Weighted cluster bounds for the Hubbard model on the two-leg ladder with flux π at n = 1/4

Spin-½ electrons move on an infinite one-dimensional lattice with sites A and B in each cell. Each cell's bonds, with the far end's cell offset in brackets, are of two types:
  α: A–A(1), with t = 1; B–B(1), with t = −1
  β (rungs): A–B, with t = 1
Each site has three bonds.

  H = −Σ_bonds t T_ij + Σ_sites U d_i,

with T_ij = Σ_σ (c†_iσ c_jσ + h.c.), n_i = n_i↑ + n_i↓ and d_i = n_i↑ n_i↓. Here U = 3. There are n = 1/4 electrons per site, or 1/2 per cell, and e is the ground-state energy per site. How well do clusters of 2 to 8 sites, and stars, bound e from below?

Bounds are rounded outwards (lower ones down, upper ones up), and levels are rounded down unless marked “about”; a tiny safety margin can shift even round values. Unless stated otherwise, gaps and percentages come from the printed numbers.

Single bonds. Sharing each site's terms equally among its bonds writes H − μ Σ n_i, with μ = −3, as a sum of two-site operators h.
  α, 2 per cell: h = −T_12 + (d_1 + d_2) + (n_1 + n_2). Its covalent and even ionic singlets form [[2, −2], [−2, 3]]. With N = 0 to 4 electrons the lowest levels are 0, 0, 2.5 − 0.5√17 ≥ 0.4384, 3 and 6.
  β, 1 per cell: the same h as α.
A cell has ⟨Σ n_i⟩ = 0.5, so e ≥ [2 × (0) + 0 − 3 × 0.5]/2 = −0.7500.

Stars. Give each site its own terms, with μ = −1.8, and half of each of its bonds. Its neighbours then enter through a single orbital 2, with hopping ½√(Σt²).
  Σt² = 3 × 1², so h = −√0.75 T_12 + 3 d_1 + 1.8 n_1, with lowest levels 0, 0.9 − 0.2√39 ≥ −0.3490, −0.6644, 4.2 − 0.1√651 ≥ 1.6485 and 6.6 for N = 0 to 4.
So e ≥ [2 × (−0.6644) − 1.8 × 0.5]/2 = −1.1144.

Upper bounds come from trial states. Uncorrelated sites, filled at random so as to minimize just the on-site terms, have energy 0. A Hartree–Fock state (local spins up to 0.12, a net spin of 0.12 per site) gives e ≤ −0.5153. Matrix-product states of bond dimension 16, 40 and 100 give e ≤ −0.5175, −0.5235 and −0.5249. A gap is the distance from a lower bound to −0.5249, relative to the energy 0.5249 gained over the uncorrelated sites.

Anderson's clusters. Averaging a ground state over the lattice's symmetries keeps its energy and gives equivalent terms equal means. All sites are equivalent. Symmetries may change signs of c, so within a type a hopping on a bond of opposite t counts with a minus sign. So if a cluster operator h has the same total coefficient, for each type of term, as one cell of H − μ Σ n_i, then 2e − 0.5μ = ⟨h⟩, which is at least the lowest level λ of h over all sectors of particle number and Sᶻ. Each bound has its own best μ, and a cluster's means refer to a mixture of the lowest states of h with the right density. The table gives the lower bound on e when each total is shared equally, and when the shares are optimized. Sites are named by position, so B1 is site B of cell 1.
row | sites | shape | bonds | largest sector | equal weights | optimized | gap | seconds
(a) | A0 B0 A1 | path | 1α 1β | 9 | −0.8386 | −0.7501 | 43% | <0.1
(b) | A0 B0 A1 B1 | 4-ring | 2α 2β | 36 | −0.5591 | −0.5591 | 6.5% | <0.1
(c) | A0 A1 B1 A2 | star | 2α 1β | 36 | −0.8661 | −0.7501 | 43% | <0.1
(d) | A0 B0 A1 B1 A2 | 4-ring, one dangling site | 3α 2β | 100 | −0.6378 | −0.5591 | 6.5% | 0.1
(e) | A0 B0 A1 B1 A2 B2 | two 4-rings | 4α 3β | 400 | −0.5864 | −0.5591 | 6.5% | 0.2
(f) | A0 B0 A1 B1 A2 B2 A3 | two 4-rings, one dangling site | 5α 3β | 1225 | −0.6103 | −0.5591 | 6.5% | 1
(g) | A0 B0 A1 B1 A2 B2 A3 B3 | three 4-rings | 6α 4β | 4900 | −0.5945 | −0.5591 | 6.5% | 7
With equal weights (c), (d), (e), (f) and (g) each lose to some smaller cluster.

Number the sites as listed, from 1. Row (d) has bonds α 13 24 35, β 12 34. In its certificate, at μ = −2.24, h is the sum over rows of the coefficient times the average of the operators.
operators | equal share | mean at equal shares (uncertified) | optimized coefficient, rounded
T_ij on α bonds, total −2:
  T_13 | 1/3 | 0.62 | −1
  −T_24 | 1/3 | 0.20 | −1
  T_35 | 1/3 | 0.62 | 0
T_ij on β bonds, total −1:
  T_12 | 1/2 | 0.15 | −0.5
  T_34 | 1/2 | 0.47 | −0.5
d_i, total 6:
  d_1 | 1/5 | 0.00 | 1.2
  d_2 | 1/5 | 0.00 | 1.2
  d_3 | 1/5 | 0.00 | 1.2
  d_4 | 1/5 | 0.00 | 1.2
  d_5 | 1/5 | 0.00 | 1.2
n_i, total 4.48:
  n_1 | 1/5 | 0.24 | 1.12
  n_2 | 1/5 | 0.13 | 1.12
  n_3 | 1/5 | 0.50 | 1.12
  n_4 | 1/5 | 0.19 | 1.12
  n_5 | 1/5 | 0.20 | 0
With 0, 1, 2, … electrons the lowest levels are about 0.000, 0.000, 0.002, 0.004, 0.51, 1.07, 2.27, 5.15, 8.08, 11.52, 14.96. The proved minimum gives e ≥ [−0.0001 − 2.24 × 0.5]/2 ≥ −0.5601. A separate certificate, not shown, has less rounded coefficients, and its own minimum over all particle numbers gives −0.5591. Equal weights let ⟨T_35⟩ exceed ⟨−T_24⟩ by 0.42, and the optimum brings both to about 0.45.

Reweighting (d) gains 0.0787, or 70% of its gap at equal weights. By the unrounded bounds of separate runs, reweighting only n_i gives 69% of that gain, only T_ij gives 44% and only d_i gives under 1%. Reweighting all but n_i gives 44%, all but T_ij gives 69% and all but d_i gives over 99%.

The gap 0.0342 of (d) splits among the terms of H by the difference of their uncertified means (each T as on the first bond of its type):
term | coefficient per site | mean in the bound | in the best trial state | part of the gap
T_ij on α bonds | −1 | 0.4472 | 0.4185 | 0.029
T_ij on β bonds | −0.5 | 0.2236 | 0.2313 | −0.004
d_i | 3 | 0.0000 | 0.0031 | 0.009

Result: −0.5591 ≤ e ≤ −0.5249, a gap of 6.5%. The lower bound comes from the separate certificate for row (d). The best mean-field energy found, −0.5153, is too high by 0.0096 to 0.0438.